Two-sided bounds on the π ionization energies of 2-picoline

2-Picoline, C₆H₇N, has the SMILES Cc1ccccn1, whose order numbers its heavy atoms. Its heavy atoms are held planar, with these (x, y, z) in Å and their images under x → −x: C1 (0, −0.18, 2.22), C2 (0, −0.14, 0.72), C3 (0, 1.08, 0.02), C4 (0, 1.08, −1.37), C5 (0, −0.15, −2.04), C6 (0, −1.31, −1.27), N7 (0, −1.32, 0.07), H on C1 (0, −1.22, 2.56), H on C1 (−0.88, 0.32, 2.64). The other hydrogens lie on the outer bisectors, with C–H = 1.09 Å. π means odd in x. Ĥ is the Coulomb Hamiltonian of 8 π electrons (42 more are frozen) in 8 orbitals: π₁² π₂² π₃² π₄² of Hartree–Fock (RHF) in cc-pVDZ, and the 4 virtual π combinations closest to the STO-3G space. Its rounded integrals define a finite-basis problem, not the continuum one. Energies are in eV, with totals counted from E(RHF) = −285.757 Eh. The Fock levels are π₁ −15.83 (38% on C1), π₂ −13.97, π₃ −10.22 (34% on C4), π₄ −9.04 (28% on C5), π₅ 5.81 (33% on C4), π₆ 6.27 (31% on C6), π₇ 12.04 (19% each on C4 and C5) and π₈ 17.89. Percentages are uncertified weights of orbitals on atoms and, below, of vectors in excitations i → a of the RHF determinant (only the largest are listed).

ψ is the lowest of 1764 ¹A′ states (in Cs). Bound the vertical ionization energies I₁ ≤ I₂ ≤ …, counted within each symmetry, to ²A″ states of C₆H₇N⁺ in the same orbitals, with trial spaces of up to n + 1 holes and n particles (1h, 2h1p, …) and sharp floors under higher levels. Bounds are rounded outwards. Widths are taken from the printed bounds; other table entries, intermediate steps and diagnostics use unrounded values.

As exceptions, the intervals for I + ε and comparisons between bounds come from the printed numbers. In the tables, the Ritz value θ₁ is an upper bound, and so is rounded up.

A converged Temple bound fixes ψ's energy at −2.1214. Counted from there, Ritz values θ_j are upper bounds on I_j. Let W be the Gram matrix of their residuals, with W₁₁ = σ₁². Let β_m be level m + 1, rounded down after an untimed diagonalization and proved by a Cholesky factorization, so that I_(m+1) ≥ β_m. If θ_m < β_m, the eigenvalues of the m×m matrix θ_j δ_jk − W_jk/√((β_m − θ_j)(β_m − θ_k)) are lower bounds on I₁ to I_m (Lehmann; Temple for m = 1).

²A″ has 2352 states, beginning with 91% π₄ hole, 89% π₃ hole, 69% π₂ hole and 71% π₁ hole, and β₁ = 10.12, β₂ = 12.87 and β₃ = 15.26. The bare π₄ hole has θ = 9.043 + 2.121, and 22% of its variance is from 2h1p terms; its largest part is 11% π₃² π₄ → π₅². At 3h2p, θ₁ = 9.266, θ₂ = 10.233, W₁₁ = 4.033, W₂₂ = 4.722 and |W₁₂| = 0.09664. Temple gives I₁ ≥ 9.266 − 4.033/(10.12 − 9.266) ≈ 4.54. For m = 2 the diagonal is 9.266 − 4.033/3.604 = 8.15 and 10.233 − 4.722/2.637 = 8.44, and the coupling 0.09664/√(3.604×2.637) = 0.0313, so I₁ ≥ 8.14 and I₂ ≥ 8.44.
space | size | ms | θ₁ | σ₁ | I₁ ≥ (m = 1) | I₁ ≥ (m = 2) | I₁ ≥ (m = 3) | I₂ without β₁ | I₃ without β₂
1h | 4 | 22 | 11.17 | 6.76 | – | −79.16 | – | [−15.63, 12.35] | ≤ 16.09
2h1p | 68 | 21 | 10.50 | 5.94 | – | −12.48 | −29.47 | [2.37, 11.42] | [3.09, 14.42]
3h2p | 412 | 27 | 9.27 | 2.01 | 4.54 | 8.14 | 8.59 | [9.29, 10.24] | [9.84, 13.05]
4h3p | 1176 | 310 | 9.22 | 1.35 | 7.21 | 8.71 | 8.91 | [9.80, 10.16] | [11.94, 12.93]
5h4p | 1940 | 2400 | 9.1790 | 0.241 | 9.1169 | 9.1631 | 9.1693 | [10.111, 10.127] | [12.835, 12.877]
6h5p | 2284 | 3100 | 9.1784 | 0.124 | 9.1621 | 9.1742 | 9.1758 | [10.1223, 10.1255] | [12.8652, 12.8753]
At 3h2p, m = 3 is 7.0 times as tight as Temple.

The best bounds, including those from β, compare with Koopmans' theorem (ε is the Fock level, as rounded) as follows, for the distinct tabulated levels enclosed to within 2 eV:
state | largest part | I | width/I | Koopmans' −ε | I + ε
1 ²A″ | 91% π₄ hole | [9.1758, 9.1784] | 0.028% | 9.04 | [0.1358, 0.1384]
2 ²A″ | 89% π₃ hole | [10.1223, 10.1255] | 0.032% | 10.22 | [−0.0977, −0.0945]
3 ²A″ | 69% π₂ hole | [12.87, 12.8753] | 0.041% | 13.97 | [−1.1000, −1.0947]